A two-dimensional donor with Rashba coupling, in a Zeeman field

In effective atomic units, H = ½p² + 3(σ_xp_y − σ_yp_x) − 2σ_z − 1/r, with Pauli matrices σ. Enclose E, the lowest level with J_z = L_z + σ_z/2 = −1/2, in the 2D continuum.

Bounds, including intermediate ones, are rounded outwards (lower ones down, upper ones up), and each ε up to which W ≥ 0 is proved is rounded down. Gaps and percentages come from the printed numbers.

Without the attraction, H₀ has the lowest band ½p² − √((3p_y)² + (3p_x)² + 2²). At its minimum the spin makes an angle with the field whose cosine is 2/9, and the energy is E₀ = −3²/2 − 2²/18 = −85/18.

Absorbing the coupling into a matrix gauge field costs at most (9 + 9)/2, so the diamagnetic inequality gives E ≥ −2 − 9 − 2 = −13. Giving 0.2p² to the attraction puts its lowest level in this sector, n = 1/2, at −2/0.4. Then the band of H₀ − 0.2p² starts at −3²/1.2 − 0.6·2²/18 = −229/30. Together, E ≥ −12.634. From above, the trial function e^(−λr) with n, m, spin = 1/2, 0, ↓ has ⟨H⟩ = 0.5λ² − 2λ + 2, and λ = 2 gives E ≤ 0.

To prove E ≥ ε, show that H − ε has no negative eigenvalue. For a share t of the kinetic energy, write H − ε = [t(p² + λ²)/2 − 1/r] + W. The bracket is diagonal in the Sturmians, which are Coulomb functions with the common exponent λ and ⟨1/r⟩ = 1. Its entries are tλn − 1, with n = radial nodes + |m| + ½, so only the first few are negative. If W ≥ 0, then W ≥ WP(PWP)⁻¹PW for any projector P (Aronszajn), and with P on a few Sturmians that leaves a finite matrix. For one function φ, with w = ⟨s, Wφ⟩ on each Sturmian s, the determinant changes sign, so that one negative eigenvalue is lifted, if ⟨φ, Wφ⟩ + Σw²/(tλn − 1) < 0. Sturmians left out of a table have w = 0.

Take t = 0.3, λ = 4 and ε = −9. Then the band of H₀ − 0.15p² starts at −3²/1.4 − 0.7·2²/18 ≥ −6.58413. That is at least ε + tλ²/2 = −6.6, so W ≥ 0. For the single Sturmian φ with n, m, spin = 1/2, 0, ↓,
  Wφ = [1.4/r + 1 + 3(σ_xp_y − σ_yp_x) − 2σ_z]φ.
The table has each operator's element between s and φ at λ = 1. By scaling, w is their sum with the weights 1/4 = 0.25, 3 and −2/4 = −0.5, plus 1.4 for s = φ.
s (n, m, spin) | overlap | σ_xp_y − σ_yp_x | σ_z | w | tλn − 1 | w²/(tλn − 1)
1/2, 0, ↓ | 1/2 | 0 | −1/2 | 1.775 | −0.4 | −7.877
3/2, 0, ↓ | −1/2 | 0 | 1/2 | −0.3750 | 0.8 | 0.1758
3/2, −1, ↑ | 0 | −√2/2 | 0 | −2.121 | 0.8 | 5.623
The last column and ⟨φ, Wφ⟩ = 1.775 add up to −0.30 < 0. That lifts the bracket's only negative entry, so E ≥ −9.

A mixture φ = Σ c·s does better, at t = 0.31, λ = 3 and ε = −8.16. Then the band of H₀ − 0.155p² starts at −3²/1.38 − 0.69·2²/18 ≥ −6.67508. That covers ε + tλ²/2 = −6.765. With ⟨X⟩ for ⟨s, Xφ⟩ at λ = 3,
  w = ⟨s, Wφ⟩ = 2.07·n·c + 3.66⟨1⟩ + 3⟨σ_xp_y − σ_yp_x⟩ − 2⟨σ_z⟩.
s (n, m, spin) | c | ⟨1⟩ | ⟨σ_xp_y − σ_yp_x⟩ | ⟨σ_z⟩ | w | tλn − 1 | w²/(tλn − 1)
1/2, 0, ↓ | 20 | 2.8333 | −7.0711 | −2.8333 | 15.523 | −0.535 | −450.40
3/2, 0, ↓ | 3 | −1.50000 | −1.22474 | 1.50000 | −2.8492 | 0.395 | 20.552
3/2, −1, ↑ | 10 | 4.711325 | −14.84924 | 4.711325 | −5.6769 | 0.395 | 81.588
5/2, 0, ↓ | −1 | −1.83333 | 7.07107 | 1.83333 | 5.6616 | 1.325 | 24.191
5/2, −1, ↑ | 1 | −2.05342 | −3.67423 | −2.05342 | −9.2564 | 1.325 | 64.665
7/2, 0, ↓ | 0 | 0.500000 | 1.22474 | −0.500000 | 6.5042 | 2.255 | 18.760
7/2, −1, ↑ | 0 | −0.471405 | 1.73205 | −0.471405 | 4.4136 | 2.255 | 8.6385
Here Σ cw = 230.2 and the last column sums to −232.0. Their total is negative, so E ≥ −8.16.

Now P takes all Sturmians with n ≤ N. The upper bound is Rayleigh–Ritz's in the same shells, with its own λ, and both are checked in interval arithmetic.
N | functions | λ | t | lower | upper | gap/binding | seconds, given λ
1/2 | 1 | 4 | 0.3 | −9.0 | 0.0 | 2.8 | 0.009
3/2 | 3 | 4 | 0.26 | −8.33 | −7.25 | 0.33 | 0.009
5/2 | 5 | 4 | 0.24 | −8.063 | −7.77 | 0.090 | 0.009
9/2 | 9 | 4 | 0.237 | −7.9780 | −7.961 | 0.0052 | 0.01
13/2 | 13 | 4 | 0.237 | −7.97312 | −7.97224 | 2.7e-4 | 0.01
19/2 | 19 | 4 | 0.237 | −7.9728502 | −7.9728394 | 3.3e-6 | 0.01
27/2 | 27 | 4 | 0.23 | −7.972846418 | −7.972846389 | 8.9e-9 | 0.01
The binding energy obeys 3.250624166 ≤ E₀ − E ≤ 3.250624196, and relative gaps use its lower end. The earlier lower bounds fall short of the best upper one by 155% (diamagnetic inequality), 143% (shared kinetic energy), 32% (one-function projection) and 5.8% (mixture).

Perturbation theory from −2 adds 2 at first order, and −9 (|m| = 1) at second order. Its total, −9.00, is below the best lower bound by 32% of the binding energy.

At N = 13/2 and λ = 4, a small t leaves more Sturmians with tλn < 1, and a large t makes W ≥ 0 fail sooner:
t | 1/(tλ) | W ≥ 0 is proved up to ε = | lower
0.02 | 12.5 | −4.970 | none found
0.06 | 4.17 | −5.477 | −7.9819
0.1 | 2.50 | −6.000 | −7.9759
0.237 | 1.05 | −7.964 | −7.97312
0.47 | 0.532 | −12.369 | −12.37

The best Ritz function's moments (uncertified), with the first trial's in brackets, are ⟨1/r⟩ ≈ 4.92 (4.00), ⟨r⟩ ≈ 0.376 (0.500), ⟨σ_xp_y − σ_yp_x⟩ ≈ −3.68 (0) and ⟨σ_z⟩ ≈ −0.00299 (−1.00). The weights of abs(m) = 0 and 1 are 0.5015 and 0.4985.

Varying the Zeeman field:
Zeeman field | E₀ | binding at least | at most
0 | −4.5 | 3.6871 | 3.6872
1 | −41/9 | 3.4728 | 3.4729
2 | −85/18 | 3.2506 | 3.2507
4 | −97/18 | 2.7913 | 2.7914
8 | −145/18 | 1.7864 | 1.7865

The sector's lowest level of H + gσ_z is concave in g, and its slope is the mean ⟨σ_z⟩. So the chords between lower bounds at ±g and E ≤ −7.972846389 enclose that mean.
g | lower at g | lower at −g | mean ≥ | ≤
0.6 | −7.993636809 | −7.990184372 | −0.035 | 0.029
0.06 | −7.973216421 | −7.972857873 | −0.0062 | 0.0002
0.006 | −7.972866260 | −7.972830392 | −0.00332 | −0.00266